7 repelling beads joined by 11 springs

Classical beads a to g move in a plane. Each of the springs ab, ad, ae, ag, bc, be, bg, cd, ce, cf, de has the energy r²/2, and each of the 21 pairs of beads adds −ln r, r being their distance. Springs can cross. Enclose the lowest energy E₀.

Bounds are rounded outwards (lower ones down, upper ones up), the best c down, and energies in other dimensions up. Unless stated otherwise, gaps come from the printed bounds.

For any w > 0, −ln r ≥ m(w) − wr²/2 with m = (1 + ln w)/2, and equality at w = 1/r². Giving each pair a weight w leaves Σ m(w) plus a quadratic form in the positions, with the matrix Ω = L − L(w), where L is the springs' graph Laplacian and L(w) that of the weights. So Ω ⪰ 0 proves E₀ ≥ Σ m(w).

Equal weights. The degrees are 4, 4, 4, 3, 4, 1, 2, and det(λ − L) = λ(λ⁶ − 22λ⁵ + 192λ⁴ − 840λ³ + 1906λ² − 2064λ + 798). Its lowest nonzero root, 0.8316, must cover the eigenvalue 7w of L(w), so w = 0.1188 and E₀ ≥ −11.87.

Paths. There are 11, 8, 2 pairs at graph distances D = 1, 2, 3. Try w = c/D². By Cauchy–Schwarz a pair's r² is at most D times the sum of r² along a shortest path, so it loads each spring there by c/D, shared equally among such paths. The eight heaviest loads, divided by c, are
cf: 1 + 3/2 + 2/3 = 3.1667
bc: 1 + (8/3)/2 + (4/3)/3 = 2.7778
bg: 1 + (3/2)/2 + 1/3 = 2.0833
ad cd: 1 + (5/3)/2 + (1/3)/3 = 1.9444
ce: 1 + (4/3)/2 + (1/3)/3 = 1.7778
ag: 1 + (3/2)/2 = 1.75
ae: 1 + (5/6)/2 + (1/3)/3 = 1.5278
ab: 1 + (2/3)/2 + (1/3)/3 = 1.4444
Loads up to 1 keep Ω ⪰ 0, so c ≈ 0.3158. The unrounded c gives m ≈ −0.0763, −0.7695, −1.1750 and E₀ ≥ −9.35. Testing Ω directly allows c = 0.415, for −6.48.

Free weights. E is convex in the Gram matrix of the beads, so its minimum in 6 dimensions is easy to find, and its unrounded distances give the best w, here rounded down.
pairs | D | r | w | m | r in 2D
ab | 1 | 1.036 | 0.931 | 0.4643 | 1.04
ad | 1 | 1.520 | 0.432 | 0.0803 | 1.53
ae | 1 | 1.169 | 0.731 | 0.3433 | 1.16
ag | 1 | 1.343 | 0.554 | 0.2047 | 1.35
bc | 1 | 1.871 | 0.285 | −0.1276 | 1.88
be | 1 | 1.033 | 0.937 | 0.4675 | 1.02
bg | 1 | 1.451 | 0.474 | 0.1267 | 1.45
cd | 1 | 1.434 | 0.485 | 0.1382 | 1.44
ce | 1 | 1.163 | 0.739 | 0.3488 | 1.14
cf | 1 | 1.871 | 0.285 | −0.1276 | 1.87
de | 1 | 0.927 | 1.16 | 0.5742 | 0.92
ac | 2 | 2.298 | 0.189 | −0.3330 | 2.31
bd | 2 | 1.851 | 0.291 | −0.1172 | 1.87
bf | 2 | 3.646 | 0.0752 | −0.7938 | 3.66
cg | 2 | 3.287 | 0.0925 | −0.6903 | 3.30
df | 2 | 3.102 | 0.103 | −0.6365 | 3.11
dg | 2 | 2.836 | 0.124 | −0.5437 | 2.85
ef | 2 | 3.026 | 0.109 | −0.6082 | 3.01
eg | 2 | 2.266 | 0.194 | −0.3199 | 2.26
af | 3 | 4.169 | 0.0575 | −0.9280 | 4.18
fg | 3 | 5.094 | 0.0385 | −1.1285 | 5.11
Ω has the diagonal 1.106, 1.007, 1.925, 0.405, 0.13, 0.332, 0.523, and exact elimination finds only the positive pivots 1.11, 1.00, 1.40, 0.007, 0.003, 0.001. So E₀ ≥ −3.607. Weights of 14 digits (0.02 s) give −3.5861, and with the best of 150 descents in 2D,
−3.5861 ≤ E₀ ≤ −3.5849.

Relative to the spring energy, which the virial theorem fixes at 10.5, the gap is 79% with equal weights, 55% with paths, 28% with the best c and 0.011% with free weights. The relaxed optimum spans 3 dimensions (numerically), with Σx² = 16.4, 2.04, 0.0453 along its principal axes. The trial has Σx² = 16.4, 2.07. Of the gap, from unrounded values, 3.0% is the quadratic form Ω, and the tangents lose 97.0%, led by the rows of ce (23.2%), be (20.8%) and de (13.3%). The best energies found in 1D (−2.4435) and in 3D (−3.5860) obey the same bound.